Relaxation rate of the Fredrickson–Andersen chain

In equilibrium the sites of an infinite chain independently hold 0 or 1, with probabilities 1/9 and 8/9. Site i is redrawn at rate 1 if at least one of the sets {i − 1} and {i + 1} holds only 1's, and is frozen otherwise. Bound the generator's gap Δ.

All bounds are rounded outwards (lower ones down, upper ones up). The percentage width comes from the printed bounds.

Minus the generator is H = Σhᵢ, where hᵢ = g(1 − average over site i), and the rate g depends on the context, which is written with a dot for that site. A site with 1 on its right is always mobile, so that string can spread to free any site, and only constants are invariant.

On 2 free sites (in parentheses) between fixed ones, the nonzero blocks of H are
0(00,01,10,11)1 (and 1 more with this spectrum): [[8,−8,0,0], [−1,9,0,−8], [0,0,8,−8], [0,−1,−1,2]]/9, eigenvalues 0, 2/3, 1, 4/3
0(01,10,11)0: [[8,0,−8], [0,8,−8], [−1,−1,2]]/9, eigenvalues 0, 8/9, 10/9
1(00,01,10,11)1: [[16,−8,−8,0], [−1,9,0,−8], [−1,0,9,−8], [0,−1,−1,2]]/9, eigenvalues 0, 1 (×2), 2

On 3 free sites, the slowest blocks of H are
0(000,001,010,011,100,101,110,111)1 (and 1 more with this spectrum): [[8,−8,0,0,0,0,0,0], [−1,9,0,−8,0,0,0,0], [0,0,16,−8,0,0,−8,0], [0,−1,−1,10,0,0,0,−8], [0,0,0,0,16,−8,−8,0], [0,0,0,0,−1,9,0,−8], [0,0,−1,0,−1,0,10,−8], [0,0,0,−1,0,−1,−1,3]]/9, eigenvalues 0, 0.552, 0.920, 1, 1.08, …
0(001,010,011,100,101,110,111)0: [[8,0,−8,0,0,0,0], [0,16,−8,0,0,−8,0], [−1,−1,10,0,0,0,−8], [0,0,0,8,0,−8,0], [0,0,0,0,8,0,−8], [0,−1,0,−1,0,10,−8], [0,0,−1,0,−1,−1,3]]/9, characteristic polynomial x(3x − 2)(3x − 4)(6561x⁴ − 32805x³ + 58158x² − 43560x + 11648), eigenvalues 0, 2/3, 0.684, 0.997, 1.27, …

A short certificate, checked exactly, is M = {h₁,h₂} + ΣᵢΣ_P aᵢ(P) Pᵢ ≥ 0, where h = ΣP, with one projector P for each context:
context | a₁, a₂ | 1 − Σa
0·1, 1·1 | 0.35, 0.32 | 0.33
1·0 | 0.3, 0.37 | 0.33
The anticommutators have total weight 1 at distance 1, as in H², and farther terms commute and have products ≥ 0. So the translates of M add up to at most H² − 0.33H, and Δ ≥ 0.33.

Upper bounds. A test function Σₓe^(ikx)uₓ gives Δ ≤ f/S, its Dirichlet form over its variance, per site. Below, [w] is 1 where the string w occurs and 0 elsewhere. For u = [101] at k = π, f sums probability × rate × |change|² over one direction of each move that contributes: 10(1→0)1 512/6561 × 1/9 × 1; 1(1→0)01 512/6561 × 1/9 × 1; 1(1→0)1 512/729 × 1/9 × 1. S is the Fourier sum of the covariances at all distances, and both come from unrounded values. The best few distinct bounds from each length of string, with k the best multiple of π/2 or π/3 for each u:
u | mean | covariance at distance 0, 1, … | k | S | f | Δ ≤
[0] | 1/9 | 8/81 | 0 | 8/81 | 640/6561 | 80/81
[01] | 8/81 | 584/6561, −64/6561 | π | 712/6561 | 256/2187 | 96/89
[11] | 64/81 | 1088/6561, 512/6561 | 0 | 704/2187 | 2176/6561 | 34/33
[101] | 64/729 | 0.0801, −0.00771, 0.000963 | π | 51776/531441 | 5632/59049 | 792/809
[111] | 512/729 | 0.209, 0.131, 0.0617 | 0 | 315904/531441 | 337408/531441 | 659/617
[1111] | 4096/6561 | 0.235, 0.165, 0.104, 0.0487 | 0 | 0.869 | 0.964 | 1.11
[11111] | 0.555 | 0.247, 0.185, 0.131, 0.0818, … | 0 | 1.12 | 1.29 | 1.16
[111111] | 0.493 | 0.250, 0.195, 0.146, 0.103, … | 0 | 1.33 | 1.59 | 1.20
Optimizing u on 2, 3, 7, 9 sites (2, 4, 64, 256 parameters, 0.4 s) gives Δ ≤ 0.980, 0.940, 0.848, 0.829 at k = 0.

Lower bounds. Let εₘ be the least nonzero level of m consecutive terms with the worst fixed boundary. Terms more than 1 apart commute, so their products are ≥ 0, and ‖h‖ ≤ 1. Squaring the block and adding its translates, as Knabe did, then gives Δ ≥ (mεₘ − 1)/(m − 1). Gosset and Mozgunov's weights j(m + 1 − j) on the terms give (35/32)(ε₅ − 1/7) at m = 5. More flexibly, a semidefinite program makes Σᵢⱼhᵢhⱼ/(m − |i − j|) − γΣhᵢ/m + Y⊗1 − 1⊗Y ≥ 0 on the block, where Y acts on the excited states of m − 1 terms, within each class of strings that they connect. Over all translates Y cancels and only distant products are missing, so H² ≥ γH and Δ ≥ γ.
m | largest matrix | εₘ ≥ | that boundary | Knabe | Gosset–Mozgunov | unknowns in Y | γ | seconds
2 | 4 | 2/3 | 0…1 | 1/3 | 1/3 | 3 | 0.334 | 0.02
3 | 8 | 0.5522 | 0…1 | 0.3283 | 0.350 | 21 | 0.385 | 0.03
4 | 16 | 0.4966 | 0…1 | 0.3288 | 0.353 | 105 | 0.390 | 0.05
5 | 32 | 0.4657 | 0…1 | 0.332 | 0.353 | 465 | 0.391 | 0.1
6 | 64 | 0.4466 | 0…1 | 0.335 | 0.352 | 1953 | 0.391 | 2
7 | 128 | 0.4341 | 0…1 | 0.339 | 0.350 | 8001 | 0.391 | 82
8 | 256 | 0.4254 | 0…1 | 0.343 | 0.349 | – | not run | 0.1

What mattered at m = 6. Each version of that inequality is limited by a worst block state (uncertified), whose products at distance 0, 1, … add up to about the best γ, in units of its energy. With Y = 0 it has 6, 18, 26, 26, 18, 6% of its energy on successive terms (averaged over degenerate states), whereas Y forces equal shares.
version | % of its energy in the leading contexts | products by distance | γ
Y = 0 | 0·1: 50, 1·0: 50, 1·1: <1 | 1.000, −0.672, 0.010, 0.0003, ≈0, ≈0 | 0.338
no products beyond distance 1 | 0·1: 48, 1·0: 48, 1·1: 4 | 1.000, −0.632 | 0.368
full | 0·1: 50, 1·0: 50, 1·1: <1 | 1.000, −0.618, 0.009, 0.0003, ≈0, ≈0 | 0.391

So 0.391 ≤ Δ ≤ 0.829, a width of 53% of the upper bound.